A sum of squares for a cluster–Ising model on a graph of eight sites and ten bonds

Each site has a spin ½ with Pauli matrices X, Y, Z, and a string is a product of these. Enclose the lowest eigenvalue E₀ of
  (a) H = −2X₁Z₂ − 2Z₁X₂Z₃Z₄Z₅ − 2Z₂X₃Z₄Z₅Z₆ − 2Z₂Z₃X₄Z₅Z₇ − 2Z₂Z₃Z₄X₅Z₈ − 2Z₃X₆ − 2Z₄X₇ − 2Z₅X₈ − 2Z₁Z₂ − Z₂Z₃ − Z₂Z₄ − Z₂Z₅ − Z₃Z₄ − Z₃Z₅ − 2Z₃Z₆ − Z₄Z₅ − 2Z₄Z₇ − 2Z₅Z₈
  (b) H = −4X₁Z₂ − 3Z₁X₂Z₃Z₄Z₅ − 3Z₂X₃Z₄Z₅Z₆ − 3Z₂Z₃X₄Z₅Z₇ − 3Z₂Z₃Z₄X₅Z₈ − 4Z₃X₆ − 4Z₄X₇ − 4Z₅X₈ + 2X₁X₂ − X₂X₃ − X₂X₄ − X₂X₅ − X₃X₄ − X₃X₅ + 2X₃X₆ − X₄X₅ + 2X₄X₇ + 2X₅X₈

Bounds are rounded outwards (lower ones down, upper ones up). Unless stated otherwise, percentages come from the rounded numbers as printed.

(a) Giving each term its own lowest eigenvalue, E₀ ≥ −30. The aim is to write the energy as a constant plus squares A†A, whose means cannot be negative. H is unchanged by the site permutations (1 6 7 8)(2 3 4 5) and (1 6)(2 3). Average the ground state over the group that these generate, and write ≃ between operators that then have equal means. Then H ≃ −8X₁Z₂ − 8Z₁X₂Z₃Z₄Z₅ − 8Z₁Z₂ − 6Z₂Z₃. In A†A, two strings with real coefficients leave a cross term only if they commute, and a relative factor i reverses that. Take
  A₁ = 4 − 4Z₃X₆ − Z₃Z₄ − Z₃Z₅ − Z₃Z₆ + Z₄X₆ + Z₅X₆ − Z₂Z₆
    A₁² = 38 − 36Z₃X₆ − 16Z₃Z₄ − 16Z₃Z₅ − 8Z₃Z₆ + 16Z₄X₆ + 16Z₅X₆ − 8Z₂Z₆ + 4Z₄Z₅ + 2Z₄Z₆ − 4Z₃Z₄Z₅X₆ + 2Z₂Z₃Z₄Z₆ + 2Z₅Z₆ + 2Z₂Z₃Z₅Z₆ + 2Z₂Z₃ ≃ 38 − 36X₁Z₂ − 26Z₂Z₃ − 8Z₁Z₂ + 32X₁Z₃ − 4Z₁Z₃ − 4X₁Z₂Z₃Z₄ + 4Z₁Z₂Z₃Z₄
  A₂ = 8 − 5Z₂Z₃X₄Z₅Z₇ − Z₃Z₄ − 4Z₄Z₇ − 2Z₂X₇ − 2Z₅X₇
    A₂² = 114 − 80Z₂Z₃X₄Z₅Z₇ − 16Z₃Z₄ − 64Z₄Z₇ − 32Z₂X₇ − 32Z₅X₇ + 8Z₃Z₇ + 4Z₂Z₃Z₄X₇ + 4Z₃Z₄Z₅X₇ + 8Z₂Z₅ ≃ 114 − 80Z₁X₂Z₃Z₄Z₅ − 8Z₂Z₃ − 64Z₁Z₂ − 64X₁Z₃ + 8Z₁Z₃ + 8X₁Z₂Z₃Z₄
Let W = 2A₁² + A₂², and compare it with the energy term by term:
operator | coefficient in W | in 10H
X₁Z₂ | 2·(−36) = −72 | −80
Z₁X₂Z₃Z₄Z₅ | −80 | −80
Z₁Z₂ | 2·(−8) − 64 = −80 | −80
Z₂Z₃ | 2·(−26) − 8 = −60 | −60
X₁Z₃ | 2·32 − 64 = 0 | 0
Z₁Z₃ | 2·(−4) + 8 = 0 | 0
X₁Z₂Z₃Z₄ | 2·(−4) + 8 = 0 | 0
Z₁Z₂Z₃Z₄ | 2·4 = 8 | 0
1 | 2·38 + 114 = 190 | 0
So 10H ≃ W − 190 − 8X₁Z₂ − 8Z₁Z₂Z₃Z₄. As ⟨W⟩ ≥ 0 and no string's mean exceeds 1 in size, E₀ ≥ (−190 − 8 − 8)/10 = −103/5 = −20.6.

For an upper bound, take these blocks side by side (unnormalized, with Z = 1 on ↑):
  7|↑↑⟩ + |↑↓⟩ + 3|↓↑⟩ − |↓↓⟩ on sites 1 and 2, with ⟨Z₂⟩ = 14/15, ⟨X₁Z₂⟩ = 11/15, ⟨Z₁X₂⟩ = 1/3, ⟨Z₁Z₂⟩ = 2/3
  7|↑↑⟩ + |↑↓⟩ + |↓↑⟩ on sites 3 and 4, with ⟨Z₃⟩ = ⟨Z₄⟩ = 49/51, ⟨X₃Z₄⟩ = ⟨Z₃X₄⟩ = 14/51, ⟨Z₃Z₄⟩ = 47/51
  7|↑↑⟩ + 3|↑↓⟩ + |↓↑⟩ − |↓↓⟩ on sites 5 and 8, with ⟨Z₅⟩ = 14/15, ⟨X₅Z₈⟩ = 1/3, ⟨Z₅X₈⟩ = 11/15, ⟨Z₅Z₈⟩ = 2/3
  3|↑⟩ + |↓⟩ on site 6, with ⟨X₆⟩ = 3/5, ⟨Z₆⟩ = 4/5
  3|↑⟩ + |↓⟩ on site 7, with ⟨X₇⟩ = 3/5, ⟨Z₇⟩ = 4/5
A term's mean is the product of its parts' means in the blocks. This gives ⟨H⟩ = −2·(11/15) − 2·(1/3)·(47/51)·(14/15) − 2·(14/15)·(14/51)·(14/15)·(4/5) − 2·(14/15)·(14/51)·(14/15)·(4/5) − 2·(14/15)·(47/51)·(1/3) − 2·(49/51)·(3/5) − 2·(49/51)·(3/5) − 2·(11/15) − 2·(2/3) − (14/15)·(49/51) − (14/15)·(49/51) − (14/15)·(14/15) − 47/51 − (49/51)·(14/15) − 2·(49/51)·(4/5) − (49/51)·(14/15) − 2·(49/51)·(4/5) − 2·(2/3) ≤ −18.2720.

Hence −20.6 ≤ E₀ ≤ −18.2720, a gap of 13% of the trial energy's depth below the spectrum's mean (at 0). Numerically (uncertified) E₀ ≈ −19.5915, so the upper bound has 57% of the slack. Of the unrounded lower bound's slack in the ground state, in shares rounded to add up, the squares in turn hold 16%, 20%, and the leftover terms 64%.

(b) Term by term, E₀ ≥ −42. Average as before. Then H ≃ −16X₁Z₂ − 12Z₁X₂Z₃Z₄Z₅ + 8X₁X₂ − 6X₂X₃. Take
  A₁ = 9 − 8Z₂Z₃X₄Z₅Z₇ − X₃X₄ + X₃X₆ + X₄X₇ + X₅X₈ + X₂X₆
    A₁² = 150 − 144Z₂Z₃X₄Z₅Z₇ − 18X₃X₄ + 18X₃X₆ + 18X₄X₇ + 18X₅X₈ + 18X₂X₆ − 2X₄X₆ − 2X₃X₇ − 2X₃X₄X₅X₈ − 2X₂X₃X₄X₆ + 2X₃X₄X₆X₇ + 2X₃X₅X₆X₈ + 2X₂X₃ + 2X₄X₅X₇X₈ + 2X₂X₄X₆X₇ + 2X₂X₅X₆X₈ ≃ 150 − 144Z₁X₂Z₃Z₄Z₅ − 16X₂X₃ + 54X₁X₂ + 14X₁X₃ − 4X₁X₂X₃X₄ + 6X₁X₂X₃X₆ + 4X₁X₂X₃X₇
  A₂ = 2X₁Z₂ + 8X₁X₂ − X₂X₅ + 9iY₂ − 2X₁X₃ − 2X₁X₅
    A₂†A₂ = 158 + 40X₁X₂ − 8Z₂X₃ + 10Z₂X₅ − 16X₁X₅ − 144X₁Z₂ − 32X₂X₃ − 32X₂X₅ + 4X₁X₂X₃X₅ + 8X₃X₅ ≃ 158 + 40X₁X₂ + 2Z₂X₃ − 16X₁X₃ − 144X₁Z₂ − 56X₂X₃ + 4X₁X₂X₃X₄
Let W = A₁² + A₂†A₂:
operator | in W | in 12H
X₁Z₂ | −144 | −192
Z₁X₂Z₃Z₄Z₅ | −144 | −144
X₁X₂ | 54 + 40 = 94 | 96
X₂X₃ | −16 − 56 = −72 | −72
X₁X₃ | 14 − 16 = −2 | 0
X₁X₂X₃X₄ | −4 + 4 = 0 | 0
X₁X₂X₃X₆ | 6 | 0
X₁X₂X₃X₇ | 4 | 0
Z₂X₃ | 2 | 0
1 | 150 + 158 = 308 | 0
So 12H ≃ W − 308 − 48X₁Z₂ + 2X₁X₂ + 2X₁X₃ − 6X₁X₂X₃X₆ − 4X₁X₂X₃X₇ − 2Z₂X₃. Thus E₀ ≥ (−308 − 48 − 2 − 2 − 6 − 4 − 2)/12 = −31.

For an upper bound, take the state with X₁Z₂ = Z₁X₂Z₃Z₄Z₅ = Z₃X₆ = Z₂X₃Z₄Z₅Z₆ = Z₄X₇ = Z₂Z₃X₄Z₅Z₇ = Z₅X₈ = Z₂Z₃Z₄X₅Z₈ = 1. Only products of the fixed strings have nonzero means, so ⟨X₁X₂⟩ = ⟨X₂X₃⟩ = ⟨X₂X₄⟩ = ⟨X₂X₅⟩ = ⟨X₃X₄⟩ = ⟨X₃X₅⟩ = ⟨X₃X₆⟩ = ⟨X₄X₅⟩ = ⟨X₄X₇⟩ = ⟨X₅X₈⟩ = 0. This gives ⟨H⟩ = −4 − 3 − 3 − 3 − 3 − 4 − 4 − 4 = −28.

Hence −31 ≤ E₀ ≤ −28, a gap of 11% of the trial energy's depth below the spectrum's mean (at 0). Numerically E₀ ≈ −28.7821, so the lower bound has 74% of the slack. The squares hold 13%, 25%, and the leftover terms 62%.